Blume–Capel model on the garnet lattice, with J₁, J₂, h and D

The infinite garnet lattice has sites (0,2,−3), (−1,0,−2), (3,0,−2), (0,−2,−1), (2,−3,0), (−2,−1,0), (2,1,0), (−2,3,0), (0,2,1), (−3,0,2), (1,0,2), (0,−2,3), repeated with periods (4,4,4), (4,−4,4) and (−4,4,4), with metric R² = x² + y² + z². Each site has a spin S = 0 or ±1, and H = Σ J SᵢSⱼ + Σ D Sᵢ² − Σ h Sᵢ, counting each pair once, with couplings labelled by symmetry class.

class | R² | example | pairs per site
1 | 6 | (2,1,0) to (0,2,1) | 2
2 | 14 | (−2,−1,0) to (0,2,1) | 4

Bound the ground-state energy per site, E₀, for (J₁, J₂, h, D) = (4, 1, 1, 6), (3, −1, 8, 3) and (6, −1, 15, 6).

With spatial averages M = ⟨S⟩, Q = ⟨S²⟩ and C = ⟨SᵢSⱼ⟩, the energy per site is E = 2J₁C₁ + 4J₂C₂ − hM + DQ. An inequality that holds in every state of a small cluster can be averaged over all the cluster's symmetry images. That makes it a linear constraint on these moments in any configuration, periodic or not. Below, a, b, c, … are the values on a cluster's sites, in order, and brackets give the classes of their pairs. Each step adds a constraint that the last optimum violates, and minimizes E again. The steps were picked from a wider search, with the final certificate known.

For (4, 1, 1, 6), E = −M + 6Q + 8C₁ + 4C₂. Term by term, E ≥ −13 at the moments (M, Q, C₁, C₂) = (1, 0, −1, −1).
On the site a (2,1,0), the integer N = a has ⟨N⟩ = M and ⟨N²⟩ = Q, so N(N−1) ≥ 0 gives L₁ = −M + Q ≥ 0. It was −1 at the last optimum; now linear programming gives E ≥ −12 at (0, 0, −1, −1).
On (−2,−1,0), (0,2,1) [in class 2], (a+b)(a+b+1) ≥ 0 gives L₂ = M + Q + C₂ ≥ 0. It was −1; now E ≥ −19/2 at (1/2, 1/2, −1, −1).
On (2,1,0), (0,2,1) [in class 1], (a+b)(a+b−1) ≥ 0 gives L₃ = −M + Q + C₁ ≥ 0. It was −1; now E ≥ −6 at (0, 1, −1, −1).
On the equilateral triangle a (2,1,0), b (0,2,1), c (1,0,2) [all pairs in class 1], (a+b+c)(a+b+c−1) ≥ 0 gives L₄ = −M + Q + 2C₁ ≥ 0. It was −1; now E ≥ −2 at (0, 1, −1/2, −1).
On (−2,−1,0), (0,2,1), (1,0,2) [bc in class 1; ab, ac in 2], (a+b+c)(a+b+c−1) ≥ 0 gives L₅ = −3M + 3Q + 2C₁ + 4C₂ ≥ 0. It was −2; now E ≥ −5/3 at (−1/3, 1, −2/3, −2/3).
On the sites of L₄, (a+b+c)(a+b+c+1) ≥ 0 gives L₆ = M + Q + 2C₁ ≥ 0. It was −2/3; now E ≥ 0 at (0, 0, 0, 0).
The certificate is E = (1/2)L₄ + L₅ + (5/2)L₆, in which no term is negative. From above, a search of periodic cells suggests S = −1 where x ≡ 1, 3 mod 4; S = +1 for 2; otherwise S = 0 (12-site cell). Per cell SᵢSⱼ sums to −8 over 24 and −16 over 48 pairs, and the moments are (0, 2/3, −1/3, −1/3), so E₀ = 0.
Relative to the ordering energy (a uniformly random configuration’s energy minus this one’s), 4, the gap went 325%, 300%, 238%, 150%, 50%, 42%, 0, and dropping one constraint reopens it to 8.3% (L₄), 50% (L₅) or 42% (L₆).

For (3, −1, 8, 3), E = −8M + 3Q + 6C₁ − 4C₂. With L₁ to L₆, E ≥ −9 at (1, 1, 0, 1).
On the sites of L₃, (a+b−1)(a+b−2) ≥ 0 gives L₇ = 1 − 3M + Q + C₁ ≥ 0. It was −1; now E ≥ −7 at (3/5, 1, −1/5, 1).
On the sites of L₃, −a − b + ab ≥ −1 in all 3² states, so L₈ = 1 − 2M + C₁ ≥ 0. It was −2/5; now E ≥ −13/2 at (1/2, 1/2, 0, 1).
On the sites of L₅, (b+c−a)(b+c−a−1) ≥ 0 gives L₉ = −M + 3Q + 2C₁ − 4C₂ ≥ 0. It was −3; now E ≥ −11/3 at (1/3, 1, −1/3, 1/2).
On a (−1,0,−2), b (−2,−1,0), c (2,1,0), d (0,2,1), e (1,0,2), add these lines, whose means follow the arrows:
  −2(c + e) − 3d → −7M
  2d² + a² + b² + c² + e² → 6Q
  3(cd + de) + 2ab → 8C₁
  −2(ac + be) − 3(ad + bd) → −10C₂
Over 3⁵ states the least sum is −3, so L₁₀ = 3 − 7M + 6Q + 8C₁ − 10C₂ ≥ 0. It was −1; now E ≥ −7/2 at (1/2, 1/2, 0, 1/4).
On the sites of L₄, (a+b+c−1)(a+b+c−2) ≥ 0 gives L₁₁ = 2 − 9M + 3Q + 6C₁ ≥ 0. It was −1; now E ≥ −10/3 at (2/3, 2/3, 1/3, 1/2).
The certificate is E + 10/3 = 2L₈ + (1/6)L₉ + (1/3)L₁₀ + (1/6)L₁₁. Take S = 0 where 2x + y + z ≡ 5, 7 mod 8; otherwise S = +1 (12-site cell). Per cell SᵢSⱼ sums to 8 over 24 and 24 over 48 pairs, which matches the optimum, so E₀ = −10/3.
Relative to the ordering energy, 2 + 10/3 = 16/3, the gap went 106%, 69%, 59%, 6.3%, 3.1%, 0, and dropping one constraint reopens it to 7.1% (L₈), 6.3% (L₁₀) or 3.1% (L₁₁). Dropping just L₉ costs nothing. For general couplings the multipliers are 2h − 6J₁ − 4J₂ on L₈, (5h + 5D − 20J₁ − 6J₂)/6 on L₉, (4J₁ − h − D)/3 on L₁₀ and (4J₁ + 6J₂ − h + D)/6 on L₁₁. Varying D alone, the proof holds for 14/5 ≤ D ≤ 4.

For (6, −1, 15, 6), E = −15M + 6Q + 12C₁ − 4C₂. With L₁ to L₁₁, E ≥ −23/5 at (1/3, 1, −1/3, 2/5).
On the octahedron a (−1,0,−2), b (0,−2,−1), c (−2,−1,0), d (2,1,0), e (0,2,1), f (1,0,2), add:
  −(a + b + c + d + e + f) → −6M
  a² + b² + c² + d² + e² + f² → 6Q
  2(ab + ac + bc + de + df + ef) → 12C₁
  −3(ad + ae + bd + bf + ce + cf) → −18C₂
Over 3⁶ states the least sum is −6, so L₁₂ = 1 − M + Q + 2C₁ − 3C₂ ≥ 0. It was −1/5; now E ≥ −13/3 at (1/3, 2/3, −1/6, 1/3).
The certificate is E + 13/3 = (1/6)L₄ + (3/2)L₁₁ + (4/3)L₁₂. Take S = −1 where 3x + z ≡ 5, 7 mod 8; otherwise S = +1 (12-site cell). Per cell SᵢSⱼ sums to −8 over 24 and 16 over 48 pairs, and the moments are (1/3, 1, −1/3, 1/3), so E₀ = −13/3.
Relative to the ordering energy, 4 + 13/3 = 25/3, the gap went 3.2%, 0, and dropping one constraint reopens it to 0.67% (L₄), 14% (L₁₁) or 3.2% (L₁₂).

The searches whose results were kept took 0.6 s.